The Hartree–Fock weight in ozonide, from energy moments

Ozonide, O₃⁻, lies in the yz plane, with z pointing from O along the bisector of its two equal bonds. It has O–O′ = 1.35 Å and ∠O′OO′ = 116°. Ĥ is the Coulomb Hamiltonian of 19 electrons (6 more are frozen) in 12 orbitals: 3a₁² 2b₂² 4a₁² 5a₁² 3b₂² 1b₁² 4b₂² 1a₂² 6a₁² 2b₁¹ of Hartree–Fock (ROHF) in aug-cc-pVDZ, and the 2 virtual combinations closest to the STO-3G space. Its rounded integrals define a finite-basis problem, not the continuum one. Energies are in mEh, with totals counted from E(ROHF) = −224.388 Eh. The spin-averaged Fock levels are 3a₁ −1330 (59% on O), 2b₂ −1049 (81% on O′), 4a₁ −785 (64% on O′), 5a₁ −452 (54% on O), 3b₂ −431 (64% on O′), 1b₁ −409 (59% on O′), 4b₂ −214 (99% on O′), 1a₂ −212 (100% on O′), 6a₁ −211 (83% on O′), 2b₁ 52 (61% on O), 7a₁ 643 (66% on O′) and 5b₂ 737 (56% on O′). Percentages are uncertified weights of orbitals on sets of like atoms and, below, of vectors in excitations i → a of the ROHF determinant (only the largest are listed).

ψ is the lowest of 2106 ²B₁ states (in C₂v), with energy E₀. Bound w = |⟨Φ|ψ⟩|², for the ROHF determinant Φ, from its Lanczos coefficients a_k (diagonal) and b_k, which encode its energy moments, and a sharp floor under the second level. Bounds are rounded outwards. Widths are taken from the printed bounds; other table entries, intermediate steps and diagnostics use unrounded values.

As exceptions, (V/D)², the share of the variance and the share of the slack come from the printed numbers.

The second ²B₁ level (68% 1b₁ → 2b₁), rounded down, is β = 135. A verified Cholesky factorization of Ĥ − β plus a rank-one term proves that only ψ lies below it (this step needs the whole matrix, and is not timed below). So w is Φ's whole weight below 135. These are the heaviest excitations in ψ, each with the norm V and mean energy D of its part of ĤΦ, and the first-order weight (V/D)² (all uncertified):
excitation | coupling V | energy D | (V/D)² | weight in ψ
1b₁ → 2b₁ | 0 | – | 0 | 0.017
3b₂ 1b₁ → 2b₁ 5b₂ | 154 | 1252 | 0.015 | 0.0097
3b₂ 1a₂ → 2b₁ 7a₁ | 89 | 885 | 0.010 | 0.0083
1a₂ 6a₁ → 2b₁ 5b₂ | 68 | 859 | 0.0063 | 0.0075
4b₂ 1a₂ → 2b₁ 7a₁ | 61 | 750 | 0.0066 | 0.0074

Their V² make up 18% of the variance, b₁² = 476.56². With a₁ = 0, Cantelli's inequality gives w ≥ 135²/(135² + 476.56²) ≈ 0.074. Next, a₂ = 1966.98, so the Ritz values are 983.49 ∓ √(983.49² + 476.56²) = −109.38 and 2076.36. As E₀ is below the first, averaging (Ĥ − 2076.36)² in Φ gives w ≤ (476.56² + 2076.36²)/2185.74² ≈ 0.950 (Gauss). For the other side, the pivots of the Lanczos matrix minus β start from d₁ = −135, with d₂ = 1966.98 − 135 + 476.56²/135 = 3514.3. Closing the chain with a* = β + b₂²/d₂ = 135 + 878.76²/3514.3 = 354.7 makes β an eigenvalue, with the levels −245.4, 135 and 2432.1 (Gauss–Radau) and the lowest eigenvector (1, −0.5149, 0.7540). No spectrum with these moments has less weight below β (Chebyshev–Markov–Stieltjes), so w ≥ 1/(1 + 0.5149² + 0.7540²) ≈ 0.545.

Repeating this for 10 steps (18 ms to find a_k and b_k), the lowest levels also enclose E₀ (Lehmann, Ritz). The last column uses the uncertified w = 0.8825:
k | a_k | b_k | d_k | a* | E₀ ≥ | E₀ ≤ | w ≥ | w ≤ | width/(1 − w)
1 | 0 | 477 | −135 | −1547 | −1682.4 | 0 | 0.074 | 1 | 7.9
2 | 1967 | 879 | 3514 | 355 | −245.4 | −109.3 | 0.545 | 0.950 | 3.4
3 | 2713 | 1393 | 2358 | 958 | −157.6 | −124.8 | 0.782 | 0.931 | 1.3
4 | 2996 | 1634 | 2039 | 1445 | −141.9 | −129.8 | 0.851 | 0.920 | 0.59
5 | 2992 | 1721 | 1547 | 2049 | −138.5 | −132.6 | 0.870 | 0.910 | 0.34
6 | 3708 | 2019 | 1658 | 2594 | −137.4 | −134.4 | 0.877 | 0.901 | 0.20
7 | 4206 | 1996 | 1612 | 2608 | −137.0 | −135.5 | 0.880 | 0.893 | 0.11
8 | 3949 | 1641 | 1342 | 2142 | −136.80 | −136.22 | 0.8814 | 0.8875 | 0.052
9 | 3366 | 1568 | 1224 | 2143 | −136.74 | −136.51 | 0.8819 | 0.8847 | 0.024
10 | 3556 | 1793 | 1414 | 2410 | −136.716 | −136.621 | 0.8822 | 0.8835 | 0.011

At k = 3, 67% of the slack is in the lower bound, whose spectrum puts 0.17 at 135. The true second level has 0.039, and the heaviest excited levels have 0.039 at 135 (68% 1b₁ → 2b₁), 0.0043 at 701 (21% 5a₁ 1a₂ → 2b₁ 5b₂) and 0.0028 at 1110 (9.8% 5a₁ 3b₂ → 7a₁ 5b₂), uncertified. Lowering β to −1 or −82 would leave w ≥ 0.527 or 0.112. Knowing E₀ = −136.69 would give Eckart's w ≥ 135/271.69 ≈ 0.496, and Gordon's w ≤ 1/(1 + (136.69/476.56)²) ≈ 0.924, and then [0.833, 0.907] at k = 2, [0.870, 0.896] at k = 3 and [0.8789, 0.8886] at k = 4.

Varying O–O′, with new orbitals each time:
O–O′ | b₁ | a₂ | b₂ | β | w ≥ (Cantelli) | w at k = 2 | w later | heaviest excitation
1.20 Å | 475 | 2503 | 951 | 301 | 0.286 | [0.788, 0.968] | [0.9441, 0.9482] at k = 6 | 0.50% 1b₁ 3b₂ → 2b₁ 5b₂
1.35 Å | 477 | 1967 | 879 | 135 | 0.074 | [0.545, 0.950] | [0.8819, 0.8847] at k = 9 | 1.7% 1b₁ → 2b₁
1.60 Å | 387 | 1544 | 792 | −26 | none | [0.081, 0.948] | [0.5691, 0.5726] at k = 14 | 17% 1b₁ → 2b₁
1.80 Å | 330 | 1445 | 714 | −79 | none | [0, 0.955] | [0.3292, 0.3336] at k = 20 | 22% 1b₁ → 2b₁
2.20 Å | 271 | 1424 | 549 | −128 | none | [0, 0.968] | [0, 0.052] at k = 20 | 9.6% 3b₂ 1a₂ 4b₂ → 2b₁ 7a₁ 5b₂

So w falls at each step from 1.20 Å to 2.20 Å.